Density-matrix bounds for 1,2-azaborine (C₄H₆BN) as the B–H1 bond stretches, (8e, 8o)

The model geometry is planar Cs, with these bond lengths in Å: B–N 1.42; B–C4 1.51; C1–N 1.35; C1–C2 1.36; C2–C3 1.41; C3–C4 1.36; B–H1 1.17; N–H2 1.01; C1–H3 1.08; C2–H4 1.08; C3–H5 1.08; C4–H6 1.08. Angles: C4–B–N 115°, C1–N–B 123°, C3–C4–B 119°, H1–B–N 119°, H2–N–B 121°, H6–C4–B 123°, H3–C1–N 118°, H5–C3–C4 121°, H4–C2–C1 120°. From there B–H1 is set to r = 1, 1.17, 1.4, 1.7, 2, 2.3 and 2.9 Å, the pieces moving rigidly. At each point H is the Coulomb Hamiltonian of 8 electrons in the 8 natural orbitals of a ¹A′ CASSCF/6-31G solution, with 17 inner orbitals (15 a′, 2 a″) kept full. This finite model is defined by its integrals in double precision, and its lower bounds say nothing about the continuum.

Orbitals at 1.17 Å (Cs labels; main atomic weights):
1 (a′): σ(B–C4, B–H1); B 2s 26%, H1 1s 24%, C4 2p 20%
2 (a′): σ(B–C4, B–H1); B 2p 45%, H1 1s 25%
3 (a′): σ(C4–H6); H6 1s 44%, C4 2p 42%
4 (a″): π(C3–C4, B–C4); C4 2p 50%, C3 2p 35%
5 (a″): π*(C3–C4); C4 2p 46%, C3 2p 40%
6 (a′): σ*(C4–H6); H6 1s 51%, C4 2p 24%
7 (a′): σ*(B–C4, B–H1); B 2s 41%, H1 1s 30%
8 (a′): σ*(B–C4, B–H1); B 2p 46%, H1 1s 19%, C4 2p 19%

E(r) is H's lowest singlet eigenvalue, in millihartree (mEh) from −234.049 hartree. The correlation energy will mean its depth below the restricted Hartree–Fock solution of H that is reached from Φ, the closed-shell determinant of these orbitals with most weight in that state. How do the lower bounds hold up along this path, and do MP2 or coupled cluster fall below them?

Energy bounds are rounded outwards (lower ones down, upper ones up), and MP2, CCSD and CCSD(T) energies towards E. The bounds' gaps, and the percentages that follow, come from the printed numbers.

⟨H⟩ is linear in the one- and two-electron density matrices (the moments), so its minimum under conditions that every state obeys is a lower bound, here certified in interval arithmetic. The minimizing moments are called the optimum. With annihilators a, occupations n = a†a and their total N, ⟨B†B⟩ ≥ 0 for any linear combination B of monomials aa (D), a†a† (Q) or a†a (G). For aaa (T1) or a†aa (T2), the three-electron terms cancel in ⟨B†B + BB†⟩ ≥ 0. The moments are spin-invariant, and obey the sum rules ⟨X(N − 8)⟩ = ⟨XS_z⟩ = 0 for X = 1 or a†a.

Full CI gives the trial state Ψ (¹A′), which is numerically exact, so the gaps below are the lower bounds' own slack.
r | natural occupations | weight of Φ | correlation energy | E ≤
1 Å | 1.99 1.98 1.98 1.95 0.05 0.02 0.01 0.01 | 0.95 | 69.4 | −46.245
1.17 Å | 1.99 1.98 1.98 1.95 0.05 0.02 0.02 0.01 | 0.95 | 72.6 | −72.206
1.4 Å | 1.99 1.98 1.97 1.95 0.05 0.03 0.02 0.01 | 0.94 | 77.7 | −62.353
1.7 Å | 1.98 1.98 1.95 1.94 0.06 0.05 0.02 0.01 | 0.93 | 86.1 | −26.898
2 Å | 1.98 1.98 1.95 1.88 0.12 0.05 0.02 0.01 | 0.90 | 97.3 | 9.395
2.3 Å | 1.98 1.98 1.95 1.79 0.21 0.05 0.02 0.01 | 0.86 | 113 | 38.895
2.9 Å | 1.98 1.98 1.95 1.52 0.49 0.05 0.02 0.01 | 0.72 | 156 | 72.948

Lower bounds, with each gap as a share of the correlation energy:
r | DQ | DQG | DQG+T1 | DQG+T1+T2
1 Å | −245.5 (287%) | −52.31 (8.7%) | −47.722 (2.1%) | −46.367 (0.18%)
1.17 Å | −291 (301%) | −78.32 (8.4%) | −73.725 (2.1%) | −72.335 (0.18%)
1.4 Å | −334 (350%) | −68.58 (8.0%) | −63.957 (2.1%) | −62.492 (0.18%)
1.7 Å | −419 (455%) | −33.30 (7.4%) | −28.634 (2.0%) | −27.051 (0.18%)
2 Å | −457 (479%) | 2.80 (6.8%) | 7.516 (1.9%) | 9.229 (0.17%)
2.3 Å | −467 (448%) | 32.10 (6.0%) | 36.88 (1.8%) | 38.717 (0.16%)
2.9 Å | −454 (338%) | 66.13 (4.4%) | 70.87 (1.3%) | 72.758 (0.12%)
mean seconds | 0.1 | 0.2 | 0.6 | 4.5

Next is the DQG optimum, uncertified. An eigenvalue is the least value of a condition's mean square over B with coefficients of norm 1 (– if above −10⁻⁵).
r | DQG gap | largest difference from Ψ's occupations | T1 eigenvalue | T2 eigenvalue | gap closed by T1
1 Å | 6.065 | 0.0053 | −0.0041 | −0.0063 | 76%
1.17 Å | 6.114 | 0.0054 | −0.0041 | −0.0063 | 75%
1.4 Å | 6.227 | 0.0057 | −0.0041 | −0.0064 | 74%
1.7 Å | 6.402 | 0.0061 | −0.0043 | −0.0068 | 73%
2 Å | 6.595 | 0.0065 | −0.0046 | −0.0071 | 72%
2.3 Å | 6.795 | 0.0069 | −0.0051 | −0.0077 | 70%
2.9 Å | 6.818 | 0.0072 | −0.0059 | −0.0079 | 70%

At 1.17 Å, Ψ has the leading weights |22220000⟩ 0.949, |22202000⟩ 0.023, |22020200⟩ 0.0070 (digits are occupations of that point's natural orbitals, in order). The DQG optimum violates T2, for example on orbitals 1, 2 [σ(B–C4, B–H1)] and 7, 8 [σ*(B–C4, B–H1)]. Take B₁ = a†₇↓a₈↑a₁↑ and B₂ = a†₇↓a₇↑a₂↑ (braces are anticommutators).
rounded mean of | Ψ | DQG
{B₁†, B₁} = n₁↑(1−n₇↓)n₈↑ + (1−n₁↑)n₇↓(1−n₈↑) = n₇↓ − n₁↑n₇↓ + n₁↑n₈↑ − n₇↓n₈↑ | 0.0056 | 0.0078
{B₂†, B₂} = n₂↑n₇↑(1−n₇↓) + (1−n₂↑)(1−n₇↑)n₇↓ | 0.0030 | 0.0008
{B₁†, B₂} = [(1−n₇↓) + n₇↓]a†₁↑a†₈↑a₇↑a₂↑ = a†₁↑a†₈↑a₇↑a₂↑ | 0.0037 | 0.0038
In the last column the cross term's size exceeds the Cauchy–Schwarz limit √(0.0078×0.0008) = 0.0025. For B = B₁ − 2B₂, ⟨B†B + BB†⟩ = 0.0078 + 4×0.0008 − 4×0.0038 = −0.0042, against 0.0028 in Ψ. Alone, this 2×2 block gives E ≥ −78.24, closing 1.3% of the gap.

That optimum also violates T1, for example on orbitals 3 [σ(C4–H6)], 4 [π(C3–C4, B–C4)], 5 [π*(C3–C4)] and 6 [σ*(C4–H6)]. Take B₁ = a₆↑a₄↓a₄↑ and B₂ = a₅↑a₄↑a₃↓.
rounded mean of | Ψ | DQG
{B₁†, B₁} = n₄↑n₄↓n₆↑ + (1−n₄↑)(1−n₄↓)(1−n₆↑) = 1 − n₄↑ − n₄↓ − n₆↑ + n₄↑n₄↓ + n₄↑n₆↑ + n₄↓n₆↑ | 0.0317 | 0.0331
{B₂†, B₂} = n₃↓n₄↑n₅↑ + (1−n₃↓)(1−n₄↑)(1−n₅↑) | 0.0012 | 0.0002
{B₁†, B₂} = −[n₄↑ + (1−n₄↑)]a†₄↓a†₆↑a₅↑a₃↓ = −a†₄↓a†₆↑a₅↑a₃↓ | −0.0044 | −0.0060
In the last column the cross term's size exceeds the Cauchy–Schwarz limit √(0.0331×0.0002) = 0.0026. For B = B₁ + 4B₂, ⟨B†B + BB†⟩ = 0.0331 + 16×0.0002 − 8×0.0060 = −0.0117, against 0.0157 in Ψ. Alone, this 2×2 block gives E ≥ −78.29, closing 0.5% of the gap.

At 2.9 Å, where the DQG gap is largest in mEh, Ψ has the leading weights |22220000⟩ 0.724, |22202000⟩ 0.231, |22020200⟩ 0.017. The DQG optimum violates T1, for example on orbitals 1 [σ(B–C4)], 5 [σ*(B–H1)] and 8 [σ*(B–C4)]. For B = a₈↑a₅↑a₁↑, {B†, B} = n₁↑n₅↑n₈↑ + (1−n₁↑)(1−n₅↑)(1−n₈↑) = 1 − n₁↑ − n₅↑ − n₈↑ + n₁↑n₅↑ + n₁↑n₈↑ + n₅↑n₈↑ has the mean 0.0011 in Ψ, but −0.0017 in that optimum. Alone, this inequality gives E ≥ 66.15, closing 0.3% of the gap.

That optimum also violates T2, for example on orbitals 3 [π(C3–C4, B–C4)], 5 [σ*(B–H1)] and 6 [π*(C3–C4)]. For B = a†₅↓a₆↑a₃↑, {B†, B} = n₃↑(1−n₅↓)n₆↑ + (1−n₃↑)n₅↓(1−n₆↑) = n₅↓ − n₃↑n₅↓ + n₃↑n₆↑ − n₅↓n₆↑ has the mean 0.0010 in Ψ, but −0.0015 in that optimum. Alone, this inequality gains next to nothing.

MP2, CCSD (iterated from the CISD amplitudes) and CCSD(T) are floating-point values for the same H, on the restricted Hartree–Fock solution that Φ relaxes to. A ? means that the printed bounds do not decide. Unmarked values lie above E.
r | HOMO–LUMO gap (hartree) | MP2 | CCSD | CCSD(T)
1 Å | 0.63 | −28.0 | −45.95 | −46.130
1.17 Å | 0.63 | −52.5 | −71.90 | −72.089
1.4 Å | 0.63 | −40.1 | −62.02 | −62.228
1.7 Å | 0.64 | −0.2 | −26.50 | −26.754
2 Å | 0.58 | 42.4 | 9.91 | 9.564
2.3 Å | 0.47 | 80.6 | 39.60 | 39.084
2.9 Å | 0.32 | 137.6 | 74.17 | 72.942 ?
None of the values shown falls below a lower bound.

One point's lower bound and another's upper bound enclose E(2.9 Å) − E(1.17 Å), which the trial energies put at 145.154.
conditions | at least | at most | width over that
DQG | 66.13 − (−72.206) = 138.336 | 72.948 − (−78.32) = 151.268 | 8.9%
DQG+T1 | 70.87 − (−72.206) = 143.076 | 72.948 − (−73.725) = 146.673 | 2.5%
DQG+T1+T2 | 72.758 − (−72.206) = 144.964 | 72.948 − (−72.335) = 145.283 | 0.22%
DQG proves that 1.17 Å is the lowest of these points in this orbital space, whereas DQ cannot rule out 1 Å, 1.4 Å, 1.7 Å, 2 Å, 2.3 Å or 2.9 Å.